Weighted clusters for the SU(6) Heisenberg model on the trillium lattice

SU(6) spins, each with six colours, sit on the infinite trillium lattice (a chiral cubic net with three triangles at each site). Its 3D cell has four sites (A1 to A4), and A2(0,0,−1) is A2 shifted by (0,0,−1) cells. Each cell's twelve bonds are equivalent, with J = 1: A1–A2, A1–A2(0,0,−1), A1–A3, A1–A3(0,1,0), A1–A4, A1–A4(1,0,0), A2–A3, A2–A3(1,0,0), A2–A4(1,0,1), A2–A4(1,−1,1), A3–A4(0,−1,0), A3–A4(0,−1,1).
H = Σ J Pᵢⱼ counts each bond once. Pᵢⱼ swaps two sites' colours. Bound the ground-state energy per site, e.

Bounds are rounded outwards (lower ones down, upper ones up), and a tiny safety margin can shift even round values. Unless stated otherwise, gaps and percentages come from the printed numbers.

Let p be the mean of ⟨P⟩ over the bonds. Then e = 3p. The contents of Young diagrams with at most six rows show 6p ≥ −5 on a six-arm star (A1, A2, A3, A4, A2(0,0,−1), A3(0,1,0), A4(1,0,0)). Multiplying by 0.5 gives e ≥ −2.5000.

Any state bounds e from above. These repeat a unit along the given cell vectors, perhaps with commuting or disjoint gates on top, so that interval arithmetic can evaluate them on the infinite lattice.
optimized unit | repeated by | e ≤
four unentangled spins | (1,0,0) (0,1,0) (0,0,1) | 10⁻⁶
two 6-site clusters | (1,0,0) (0,1,0) (0,0,3) | −0.8718
two 6-site clusters joined by six 2-site gates | (1,0,0) (0,1,0) (0,0,3) | −0.9083

For Anderson's cluster bound, spread one cell's total coupling, 12 for p, over the matching terms in a cluster, to make an operator W. Averaged over its symmetry copies, ⟨W⟩ = 4e in the ground state, so e ≥ λ/4 for its lowest eigenvalue λ. The weights can be tuned, and other terms added with weights that cancel over equivalent places, since neither changes that average. These are four of 28 clusters tried with tuned weights, each the best trade-off of bound and simplicity in its size range, except III, picked as a weaker contrast:
I, a triangle: A1, A2, A3
II, A1 with its six neighbours: A1, A2, A3, A4, A2(0,0,−1), A3(0,1,0), A4(1,0,0)
III, a bond with five of its nine neighbours: A1, A2, A3, A3(1,0,0), A3(0,1,0), A1(0,0,1), A2(0,0,−1)
IV, a pentagon with four of its 15 neighbours: A1, A3, A2(−1,0,0), A1(−1,0,0), A4, A3(0,1,0), A2(−1,0,−1), A4(0,−1,0), A4(0,0,1)

The table has certified lower bounds on e, with the number of free weights in brackets. The gap is from a row's best bound to the best trial state's energy, relative to 1.4083, that state's depth below the infinite-temperature energy 0.5.
cluster | sites | bonds | equal weights | tuned weights | added pair terms | added three-site terms | gap | seconds
I | 3 | 3 | −3.0001 | none free | none free | not run | 149% | <0.1
II | 7 | 9 | −2.6667 | −2.5001 (1) | none free | none free | 113% | 0.4
III | 7 | 7 | −2.7641 | −2.7059 (3) | −2.6031 (6) | −2.6031 (10) | 120% | 0.5
IV | 9 | 13 | −2.3252 | −2.2341 (6) | −2.2260 (14) | not run | 94% | 1
On IV, tuned weights close 6.4% of the gap from −2.3252 and added pair terms 0.57%.

Number the sites of IV from 1 to 9. Each row's terms share its weight evenly.
for | terms | equal weight | mean in a ground state of that W | tuned weight
p | 1–2, 3–4 | 24/13 | −0.514 | 3.05
p | 1–5, 4–5 | 24/13 | −0.756 | 2.21
p | 1–6, 4–7 | 24/13 | −0.938 | 1.16
p | 2–3 | 12/13 | −0.813 | 1.28
p | 2–8, 3–9 | 24/13 | −0.777 | 1.86
p | 5–6, 5–7 | 24/13 | −0.757 | 1.32
p | 6–9, 7–8 | 24/13 | −0.889 | 1.12
Equal weights let p be −0.938 on 1–6 but −0.514 on the equivalent 1–2. Tuning gives these two terms the weights 0.58 and 1.5, and both means become −0.745 in a mixture of the tuned W's lowest states. For the Young diagrams [2,2,2,1,1,1], [3,2,1,1,1,1], [2,2,2,2,1], [3,2,2,1,1], [3,3,1,1,1], W's lowest levels are −8.9368, −8.8462, −8.5255, −8.2239, −8.0881, and no other sector goes below the least of them. With these rounded weights, interval Cholesky factorization proves W ≥ −8.9369, so e ≥ −2.2343. The table's −2.2341 comes from a separate certificate, with the weights tuned to seven decimals.

That optimum still tells apart operators that the lattice makes equivalent. Added terms equalize the sets (a) and (b) in turn.
set | added terms | mean just before its turn | weight
(a) | P on 1–3, 2–4 | −0.429 | −0.012
(a) | P on 1–7, 4–6 | −0.215 | 0.206
(a) | P on 1–8, 4–9 | −0.263 | 0.04
(a) | P on 1–9, 4–8 | −0.362 | 0.103
(a) | P on 2–5, 3–5 | −0.197 | −0.008
(a) | P on 2–7, 3–6 | −0.372 | −0.228
(a) | P on 2–9, 3–8 | −0.262 | −0.101
(b) | P on 1–4 | −0.257 | −0.135
(b) | P on 2–6, 3–7 | −0.163 | 0.133
(b) | P on 5–8, 5–9 | −0.200 | 0.002
The seven earlier weights are now 2.833, 2.397, 0.973, 1.473, 1.871, 1.171, 1.282. With this rounding, W ≥ −8.9044, so e ≥ −2.2261, a gain of 0.0082. With unrounded weights, the two steps bring 80% and 20% of the gain. The table's −2.2260 comes from a separate certificate, with the weights tuned to seven decimals.

The best lower bound is the table's entry for IV with added pair terms, whose certificate isn't printed. So −2.2260 ≤ e ≤ −0.9083, which is 0.9083 to 2.2260 below the unentangled state's 0.